Stretching zero-point energy of cyclopentanone

Consider the 8 bonds to hydrogen of cyclopentanone (SMILES O=C1CCCC1), leaving out all other motion: 1 and 2 are C–H (1.106 Å, a = 1.95 Å⁻¹); 3 and 4 are C–H (1.100 Å, a = 1.93 Å⁻¹); 5 and 6 are C–H (1.100 Å, a = 1.95 Å⁻¹); 7 and 8 are C–H (1.104 Å, a = 1.96 Å⁻¹). With Δrᵢ a bond's extension and aᵢ its Morse parameter, let xᵢ = aᵢΔrᵢ ∈ ℝ, pᵢ = −i∂/∂xᵢ and yᵢ = 1 − exp(−xᵢ). Wilson's kinetic matrix and B3LYP/def2-SVP force constants, rounded and without couplings under 0.4%, give symmetric matrices g and f. In cm⁻¹, H = p·gp + y·fy, with

p·gp = 68.9(p₁² + p₂² + p₅² + p₆²) + 67.5(p₃² + p₄²) + 69.7(p₇² + p₈²) − 3(p₁p₃ + p₂p₄) − 3.1(p₅p₇ + p₆p₈),
y·fy = 33800(y₁² + y₂²) + 35900(y₃² + y₄²) + 34900(y₅² + y₆²) + 33700(y₇² + y₈²) + 470(y₁y₃ + y₂y₄) + 550(y₅y₇ + y₆y₈).

Bound its lowest eigenvalue E. All claims are about this model, not about experiment.

Bounds, including any figure marked "at least", are rounded outwards (lower ones down, upper ones up); within lower bounds, ε and d·η/2 are rounded up, and the bonds' energies down. The percentages below come from the printed numbers.

Uncoupled, each bond would be a Morse oscillator with energy √(gᵢᵢfᵢᵢ) − gᵢᵢ/4, in all 2·1508.8222 + 2·1539.8042 + 2·1533.4555 + 2·1515.1839 = 12194.5316. Since |2gᵢⱼpᵢpⱼ| ≤ ε(gᵢᵢpᵢ² + gⱼⱼpⱼ²) for ε = |gᵢⱼ|/√(gᵢᵢgⱼⱼ), and likewise for f, paying for the cross terms leaves the shares (0.978, 0.978, 0.978, 0.978, 0.977, 0.977, 0.977, 0.977) of the gᵢᵢ and (0.993, 0.993, 0.993, 0.993, 0.991, 0.991, 0.991, 0.991) of the fᵢᵢ. So E ≥ 2·1487.02 + 2·1517.55 + 2·1509 + 2·1491.02 = 12009.18, and with one quantum in bond 1 the next level is at least 14882.17.

Completing a square with any vector field F(x) gives p·gp ≥ div F − F·g⁻¹F. Take F = N(y − η) for a matrix N with diagonal d, so that div F = Σdᵢ(1 − yᵢ), and put η = f⁻¹d/2. What remains is a quadratic form, and

E ≥ tr N − d·η/2 whenever f − Nᵀg⁻¹N ⪰ 0.

For N = diag(1514.1, 1514.1, 1544.8, 1544.8, 1539.4, 1539.4, 1521.4, 1521.4) that matrix has the pivots 511, 511, 0.107, 0.107, 489, 489, 0.509, 0.509, and E ≥ 12239.4 − 134.45. The choice N = √(gf) makes the matrix vanish. Its trace is half the sum of the harmonic frequencies 3043.8, 3043.8, 3054.4, 3054.4, 3111.5, 3111.5, 3121.0, 3121.0, which before their rounding is at least 12330.683. It has d = (1525.89, 1525.89, 1556.52, 1556.52, 1550.50, 1550.50, 1532.43, 1532.43) and η = (0.0224, 0.0224, 0.0215, 0.0215, 0.0220, 0.0220, 0.0226, 0.0226), whose unrounded values give d·η/2 ≤ 136.462.

From above, take the product of exp(−bᵢ(1 − mᵢ)xᵢ + bᵢyᵢ), with b = (22.15, 22.15, 23.06, 23.06, 22.51, 22.51, 21.99, 21.99) and means ⟨y⟩ = m = (0.0224, 0.0224, 0.0215, 0.0215, 0.022, 0.022, 0.0226, 0.0226). Its energy is 6029.92 (kinetic) + 6029.31 (variances) + 136.32 (m·fm). Ritz's method multiplies it by polynomials in y. Each distance below is to the best opposite bound, 12194.231247 or 12194.231248, relative to the anharmonic correction 136.462.

method | bound | distance | time
N diagonal | ≥ 12104.95 | 65% | 30 ms
N on bonds that meet (16 entries) | ≥ 12194.221 | 0.0075% | 30 ms
N full (64 entries) | ≥ 12194.221 | 0.0075% | 9 ms
degree 0 (1 function) | ≤ 12195.6 | 1.0% | 50 ms
degree 2 (45 functions) | ≤ 12194.252 | 0.015% | 50 ms
degree 4 (495 functions) | ≤ 12194.231270 | 1.7×10⁻⁵% | 70 ms
degree 6 (3003 functions) | ≤ 12194.231248 | 7.3×10⁻⁷% | 100 ms

Temple's inequality, with the variance 0.001617 at degree 6 and the next level's bound 14882.17, gives E ≥ 12194.231247. That beats the full N. So 12194.231247 ≤ E ≤ 12194.231248 for cyclopentanone, and the uncoupled value is too high by at least 0.30.

Forcing some entries of N to zero, and maximizing its trace again, shows what the 5 kinds of pair with the largest |NᵢⱼNⱼᵢ| are worth; the loss is the fall in the lower bound. Couplings are relative to the geometric mean of the diagonal, and the correlation of the y's is the Ritz state's.

pairs | bonds | in g | in f | correlation | loss
(1,3) (2,4) | C–H, C–H | −0.022 | 0.007 | −0.014 | 46
(5,7) (6,8) | C–H, C–H | −0.022 | 0.008 | −0.015 | 43
(1,2) | C–H, C–H | 0 | 0 | 0.000 | <0.3
(1,4) (2,3) | C–H, C–H | 0 | 0 | 0.000 | <0.3
(1,5) (2,6) | C–H, C–H | 0 | 0 | 0.000 | <0.3

For other masses, recalculate the full N, and the Ritz value at degree 6 with b and m adapted to the new g. A deuteron on bond 1 makes g₁₁ = 37.12 and 11796.052 ≤ E ≤ 11796.064. A deuteron on bond 3 makes g₃₃ = 36.37 and 11787.807 ≤ E ≤ 11787.819. A deuteron on bond 5 makes g₅₅ = 37.12 and 11789.480 ≤ E ≤ 11789.491. A deuteron on bond 7 makes g₇₇ = 37.6 and 11795.102 ≤ E ≤ 11795.114. In this model deuterium therefore prefers bond 3 (C–H), by at least 1.6 cm⁻¹.

Gaps and ratios use the printed bounds unless stated. Intermediate decimals and uncertified values are each rounded from full precision. The final lower bound is from Temple's inequality.